Ising model on the breathing pyrochlore lattice: how to share the energy among clusters

The infinite breathing pyrochlore lattice has sites (0,0,0), (2,2,0), (2,0,2), (0,2,2), repeated with periods (5,5,0), (5,0,5) and (0,5,5), with metric R² = x² + y² + z². Each site has a spin σ = ±1, and H = Σ J σᵢσⱼ − Σ h σᵢ, counting each pair once, with couplings labelled by symmetry class.

class | R² | example | pairs per site
1 | 8 | (0,0,0) to (2,2,0) | 3/2
2 | 18 | (−3,−3,0) to (0,0,0) | 3/2
3 | 38 | (0,0,0) to (5,−3,2) | 6
4 | 50 | (0,0,0) to (−5,5,0) | 3

Bound the ground-state energy per site, E₀, for (J₁, J₂, J₃, J₄, h) = (3, 1, 1, 1, 11), (6, −4, 2, 1, 23) and (8, −3, 2, 2, 18).

With spatial averages M = ⟨σ⟩ and C = ⟨σᵢσⱼ⟩, the energy per site is E = (3/2)J₁C₁ + (3/2)J₂C₂ + 6J₃C₃ + 3J₄C₄ − hM. If a cluster's energy ε averages to E over its symmetry images, then E₀ ≥ min ε. Equal shares divide each coefficient by the number of such terms in the cluster. Optimized shares, from a linear program, move weight between terms that are congruent under the lattice's symmetries. Consistent marginals also allow differences of congruent products that are not in H, which average to zero too. Every bound is checked exactly on all states. The clusters need not be nested, and a site's letter also stands for its value.

sites | cluster | terms in M, C₁, C₂, C₃, C₄ | states up to symmetry
6 | a (−3,0,−3), b (−5,2,−3), c (0,0,0), d (−5,5,0), e (0,2,2), f (−3,5,2) | 6, 3, 3, 6, 3 | 16
7 | a (0,0,0), b (2,2,0), c (5,5,0), d (2,0,2), e (0,2,2), f (5,0,5), g (0,5,5) | 7, 6, 3, 6, 3 | 40
8 | a (−5,−5,0), b (−3,−3,0), c (0,0,0), d (2,2,0), e (−3,−5,2), f (−5,−3,2), g (2,0,2), k (0,2,2) | 8, 12, 1, 4, 2 | 88
12 | a (2,−3,−5), b (5,0,−5), c (2,−5,−3), d (0,−3,−3), e (7,0,−3), f (5,2,−3), g (5,−5,0), k (7,−3,0), l (0,0,0), m (2,2,0), o (5,−3,2), p (2,0,2) | 12, 12, 6, 24, 12 | 218

The 7-site cluster can be checked by hand. The table below lists its states up to symmetry, with their sums of the terms in M, C₁, C₂, C₃, C₄, and their energies.
For (3, 1, 1, 1, 11), equal shares for (M, C₁, C₂, C₃, C₄) are (−11/7, 3/4, 1/2, 1, 1), which gives ε₁ ≥ −87/14. Adding −(11/42)(c + f + g) − (13/504)(b + d + e) + (145/168)a + (1/36)(bd + be + de) − (1/36)(ab + ad + ae) − (1/24)bde + (1/72)(abd + abe + ade), which averages to 0, gives ε₁′ ≥ −17/3.
For (6, −4, 2, 1, 23), equal shares are (−23/7, 3/2, −2, 2, 1), which gives ε₂ ≥ −146/7. Adding −(5/7)(c + f + g) + (187/336)(b + d + e) + (53/112)a − (17/12)(bd + be + de) + (17/12)(ab + ad + ae) − (5/16)bde + (5/48)(abd + abe + ade), which averages to 0, gives ε₂′ ≥ −35/2.
For (8, −3, 2, 2, 18), equal shares are (−18/7, 2, −3/2, 2, 2), which gives ε₃ ≥ −255/14. Adding (1/14)(c + f + g) − (3/14)a − (31/28)(bd + be + de) + (31/28)(ab + ad + ae) − (27/28)bde + (9/28)(abd + abe + ade), which averages to 0, gives ε₃′ ≥ −31/2.

abcdefg | sums of its terms | 28ε₁ | 9ε₁′ | 14ε₂ | 6ε₂′ | 14ε₃ | 14ε₃′
+++++++ | 7, 6, 3, 6, 3 | 112 | 36 | −70 | −30 | 105 | 105
++++++− | 5, 6, 1, 2, −1 | −52 | −12 | −90 | −30 | −5 | −7
+++++−− | 3, 6, −1, −2, −1 | −104 | −24 | −54 | −6 | −3 | −7
++++−++ | 5, 0, 1, 2, 3 | −66 | −21 | −160 | −57 | −61 | −21
++++−+− | 3, 0, 3, −2, −1 | −174 | −51 | −292 | −105 | −255 | −217
++++−−+ | 3, 0, −1, 2, −1 | −118 | −33 | −68 | −9 | −59 | −21
++++−−− | 1, 0, 1, −2, −1 | −114 | −27 | −144 | −33 | −141 | −105
+++−−++ | 3, −2, −1, −2, 3 | −160 | −51 | −166 | −87 | −115 | −133
+++−−+− | 1, −2, 1, −2, −1 | −156 | −45 | −186 | −87 | −197 | −217
+++−−−− | −1, −2, 3, −2, −1 | −40 | −3 | −150 | −63 | −167 | −189
++−++−− | 1, 6, −3, −6, 3 | −44 | 0 | 38 | 42 | 111 | 105
++−+−−+ | 1, 0, −3, 2, −1 | −58 | −9 | 80 | 63 | 55 | 91
++−+−−− | −1, 0, −1, −2, 3 | 58 | 33 | 60 | 63 | 85 | 119
++−−−++ | 1, −2, −3, 2, −1 | −100 | −27 | 38 | 9 | −1 | −21
++−−−+− | −1, −2, −1, 2, −1 | 16 | 15 | 74 | 33 | 29 | 7
++−−−−− | −3, −2, 1, 2, 3 | 244 | 93 | 166 | 81 | 171 | 147
+−+−−++ | 1, 0, −3, −6, 3 | −170 | −51 | −88 | −105 | −57 | −123
+−+−−+− | −1, 0, −1, −2, −1 | −54 | −9 | 4 | −57 | −27 | −95
+−+−−−− | −3, 0, 1, 2, −1 | 174 | 69 | 152 | 15 | 115 | 45
+−−−−−− | −5, 0, 3, 6, 3 | 514 | 183 | 356 | 111 | 369 | 297
−++++++ | 5, 0, 3, 6, 3 | 74 | 9 | −104 | −105 | 9 | −105
−+++++− | 3, 0, 1, 2, −1 | −90 | −39 | −124 | −105 | −101 | −217
−++++−− | 1, 0, −1, −2, −1 | −142 | −51 | −88 | −81 | −99 | −217
−+++−++ | 3, −2, 1, 2, 3 | −20 | −21 | −110 | −57 | −45 | −21
−+++−+− | 1, −2, 3, −2, −1 | −128 | −51 | −242 | −105 | −239 | −217
−+++−−+ | 1, −2, −1, 2, −1 | −72 | −33 | −18 | −9 | −43 | −21
−+++−−− | −1, −2, 1, −2, −1 | −68 | −27 | −94 | −33 | −125 | −105
−++−−++ | 1, 0, −1, −2, 3 | −30 | −25 | −32 | −17 | 13 | 41
−++−−+− | −1, 0, 1, −2, −1 | −26 | −19 | −52 | −17 | −69 | −43
−++−−−− | −3, 0, 3, −2, −1 | 90 | 23 | −16 | 7 | −39 | −15
−+−++−− | −1, 0, −3, −6, 3 | −82 | −27 | 4 | −33 | 15 | −105
−+−+−−+ | −1, −2, −3, 2, −1 | −12 | −9 | 130 | 63 | 71 | 91
−+−+−−− | −3, −2, −1, −2, 3 | 104 | 33 | 110 | 63 | 101 | 119
−+−−−++ | −1, 0, −3, 2, −1 | 30 | −1 | 172 | 79 | 127 | 153
−+−−−+− | −3, 0, −1, 2, −1 | 146 | 41 | 208 | 103 | 157 | 181
−+−−−−− | −5, 0, 1, 2, 3 | 374 | 119 | 300 | 151 | 299 | 321
−−+−−++ | −1, 6, −3, −6, 3 | 44 | 0 | 130 | 30 | 183 | 189
−−+−−+− | −3, 6, −1, −2, −1 | 160 | 42 | 222 | 78 | 213 | 217
−−+−−−− | −5, 6, 1, 2, −1 | 388 | 120 | 370 | 150 | 355 | 357
−−−−−−− | −7, 6, 3, 6, 3 | 728 | 234 | 574 | 246 | 609 | 609

For (3, 1, 1, 1, 11), take σ = −1 only where z ≡ 0, 7 mod 15 (12-site cell). Its moments (M, C₁, C₂, C₃, C₄) are (1/3, 1/9, 1/9, −1/3, 1/9), so E₀ ≤ −14/3. The table gives a lowest state of each cluster under equal shares, and its lower bounds. Gaps, in brackets, are relative to the ordering energy (a uniformly random configuration’s energy minus this one’s), 14/3. An entry “same” repeats the bound to its left.

sites | lowest state | equal | optimized | marginals
6 | ++++−− | −20/3 (43%) | same | same
7 | ++++−+− | −87/14 (33%) | −74/13 (22%) | −17/3 (21%)
8 | ++−+++−− | −11 (136%) | −72/11 (40%) | −32/5 (37%)
12 | +++−−++−−+++ | −20/3 (43%) | same | same

So −17/3 ≤ E₀ ≤ −14/3. On 7 sites equal shares pick ++++−+−, which, averaged over the cluster's symmetries, gives ⟨a⟩ = 1 but ⟨c⟩ = 1/3, although these are congruent. On 7 sites optimized shares still allow ++++−+− (15/26), +−+−−++ (1/13), −++++−− (3/26) and −+++−+− (3/13), which give ⟨abd⟩ = −2/13 but ⟨bde⟩ = −10/13.

For (6, −4, 2, 1, 23), take σ = −1 only at (0,−3,−3), (−3,0,−3), (−3,−3,0), (0,0,0), with periods (10,0,0), (0,10,0), (0,0,10) (16-site cell). Its moments are (1/2, 0, 1, 0, 0), so E₀ ≤ −35/2. Gaps, in brackets, are relative to the ordering energy, 35/2.

sites | lowest state | equal | optimized | marginals
6 | ++++−− | −65/3 (24%) | same | same
7 | ++++−+− | −146/7 (19%) | −335/19 (0.75%) | −35/2
8 | +−−+++++ | −53/2 (51%) | −195/11 (1.3%) | −35/2
12 | +++−−++−−+++ | −65/3 (24%) | same | same

So E₀ = −35/2. On 7 sites equal shares pick ++++−+−, which gives ⟨ab⟩ = 1/3 but ⟨bd⟩ = −1/3.

For (8, −3, 2, 2, 18), take σ = −1 only where y ≡ 0, 7 mod 10 (8-site cell). Its moments are (0, −1/3, 1, −1/3, −1/3), so E₀ ≤ −29/2. Gaps, in brackets, are relative to the ordering energy, 29/2.

sites | lowest state | equal | optimized | marginals
6 | ++++−− | −41/2 (41%) | same | same
7 | ++++−+− | −255/14 (26%) | −405/26 (7.4%) | −31/2 (6.9%)
8 | +++++−−+ | −39/2 (34%) | −375/22 (18%) | −33/2 (14%)
12 | +++−−++−−+++ | −41/2 (41%) | same | same

So −31/2 ≤ E₀ ≤ −29/2.

The linear programs for the two largest clusters took 0.08 s on 8 sites and 0.08 s on 12 sites.